The Hartree–Fock weight in tetrachloroethylene, from energy moments

Tetrachloroethylene, C₂Cl₄, has the SMILES ClC(Cl)=C(Cl)Cl, whose order numbers its heavy atoms. It is held planar, with these (y, z) in Å and their images under y → −y and z → −z: Cl1 (−1.45, 1.57), C2 (0, 0.67). Ĥ is the Coulomb Hamiltonian of 36 electrons (44 more are frozen) in 20 orbitals: 6ag² 6b₁u² 5b₂u² 5b₃g² 7ag² 7b₁u² 8ag² 6b₂u² 2b₃u² 6b₃g² 2b₂g² 9ag² 8b₁u² 2b₁g² 7b₂u² 2au² 7b₃g² 3b₃u² of Hartree–Fock (RHF) in cc-pVDZ, and the lowest 2 of the 6 virtual combinations closest to the STO-3G space. Its rounded integrals define a finite-basis problem, not the continuum one. Energies are in mEh, with totals counted from E(RHF) = −1913.693 Eh. The Fock levels are 6ag −1274, 6b₁u −1200, 5b₂u −1148, 5b₃g −1119, 7ag −987, 7b₁u −753, 8ag −683, 6b₂u −671, 2b₃u −621, 6b₃g −581, 2b₂g −535, 9ag −512, 8b₁u −502, 2b₁g −500, 7b₂u −493, 2au −484, 7b₃g −450, 3b₃u −363, 3b₂g 201 and 8b₂u 262. Percentages are uncertified weights of vectors in excitations i → a of the RHF determinant (only the largest are listed).

ψ is the lowest of 1790 ¹Ag states (in D₂h), with energy E₀. Bound w = |⟨Φ|ψ⟩|², for the RHF determinant Φ, from its Lanczos coefficients a_k (diagonal) and b_k, which encode its energy moments, and a sharp floor under the second level. Bounds are rounded outwards. Widths are taken from the printed bounds; other table entries, intermediate steps and diagnostics use unrounded values.

As exceptions, (V/D)², the share of the variance and the share of the slack come from the printed numbers.

The second ¹Ag level (75% 2b₂g → 3b₂g), rounded down, is β = 450. A verified Cholesky factorization of Ĥ − β plus a rank-one term proves that only ψ lies below it (this step needs the whole matrix, and is not timed below). So w is Φ's whole weight below 450. These are the heaviest excitations in ψ, each with the norm V and mean energy D of its part of ĤΦ, and the first-order weight (V/D)² (all uncertified):
excitation | coupling V | energy D | (V/D)² | weight in ψ
3b₃u² → 3b₂g² | 86 | 672 | 0.016 | 0.019
2b₃u 3b₃u → 3b₂g² | 88 | 971 | 0.0082 | 0.013
2b₃u² → 3b₂g² | 62 | 1144 | 0.0029 | 0.0032
6b₂u 2b₂g → 3b₂g 8b₂u | 57 | 1327 | 0.0018 | 0.0015
6b₂u² → 8b₂u² | 58 | 1408 | 0.0017 | 0.0013

Their V² make up 64% of the variance, b₁² = 199.87². With a₁ = 0, Cantelli's inequality gives w ≥ 450²/(450² + 199.87²) ≈ 0.835. Next, a₂ = 1281.92, so the Ritz values are 640.96 ∓ √(640.96² + 199.87²) = −30.44 and 1312.36. As E₀ is below the first, averaging (Ĥ − 1312.36)² in Φ gives w ≤ (199.87² + 1312.36²)/1342.80² ≈ 0.978 (Gauss). For the other side, the pivots of the Lanczos matrix minus β start from d₁ = −450, with d₂ = 1281.92 − 450 + 199.87²/450 = 920.7. Closing the chain with a* = β + b₂²/d₂ = 450 + 667.50²/920.7 = 933.9 makes β an eigenvalue, with the levels −45.8, 450 and 1811.6 (Gauss–Radau) and the lowest eigenvector (1, −0.2290, 0.1560). No spectrum with these moments has less weight below β (Chebyshev–Markov–Stieltjes), so w ≥ 1/(1 + 0.2290² + 0.1560²) ≈ 0.928.

Repeating this for 8 steps (15 ms to find a_k and b_k), the lowest levels also enclose E₀ (Lehmann, Ritz). The last column uses the uncertified w = 0.95611:
k | a_k | b_k | d_k | a* | E₀ ≥ | E₀ ≤ | w ≥ | w ≤ | width/(1 − w)
1 | 0 | 200 | −450 | 361 | −88.8 | 0 | 0.835 | 1 | 3.8
2 | 1282 | 668 | 921 | 934 | −45.8 | −30.4 | 0.928 | 0.978 | 1.1
3 | 1875 | 858 | 942 | 1231 | −40.4 | −36.7 | 0.947 | 0.964 | 0.39
4 | 2492 | 1155 | 1261 | 1508 | −39.3 | −38.2 | 0.9527 | 0.9584 | 0.13
5 | 3283 | 1380 | 1775 | 1523 | −38.83 | −38.54 | 0.9549 | 0.9568 | 0.043
6 | 3583 | 1460 | 2061 | 1485 | −38.704 | −38.627 | 0.95574 | 0.95634 | 0.014
7 | 3082 | 1184 | 1598 | 1327 | −38.672 | −38.652 | 0.95599 | 0.95617 | 0.0041
8 | 3105 | 1260 | 1778 | 1343 | −38.6633 | −38.6584 | 0.956075 | 0.956123 | 0.0011

At k = 3, 54% of the slack is in the lower bound, whose spectrum puts 0.037 at 450. The true second level has 0.00016, and the heaviest excited levels have 0.025 at 593 (81% 3b₃u² → 3b₂g²), 0.0017 at 641 (85% 3b₃u² → 8b₂u²) and 0.0057 at 874 (52% 2b₃u 3b₃u → 3b₂g²), uncertified. Lowering β to 206 or 59 would leave w ≥ 0.910 or 0.736. Knowing E₀ = −38.66 would give Eckart's w ≥ 450/488.66 ≈ 0.920, and Gordon's w ≤ 1/(1 + (38.66/199.87)²) ≈ 0.964, and then [0.9500, 0.9576] at k = 2, [0.9546, 0.9564] at k = 3 and [0.95569, 0.95619] at k = 4.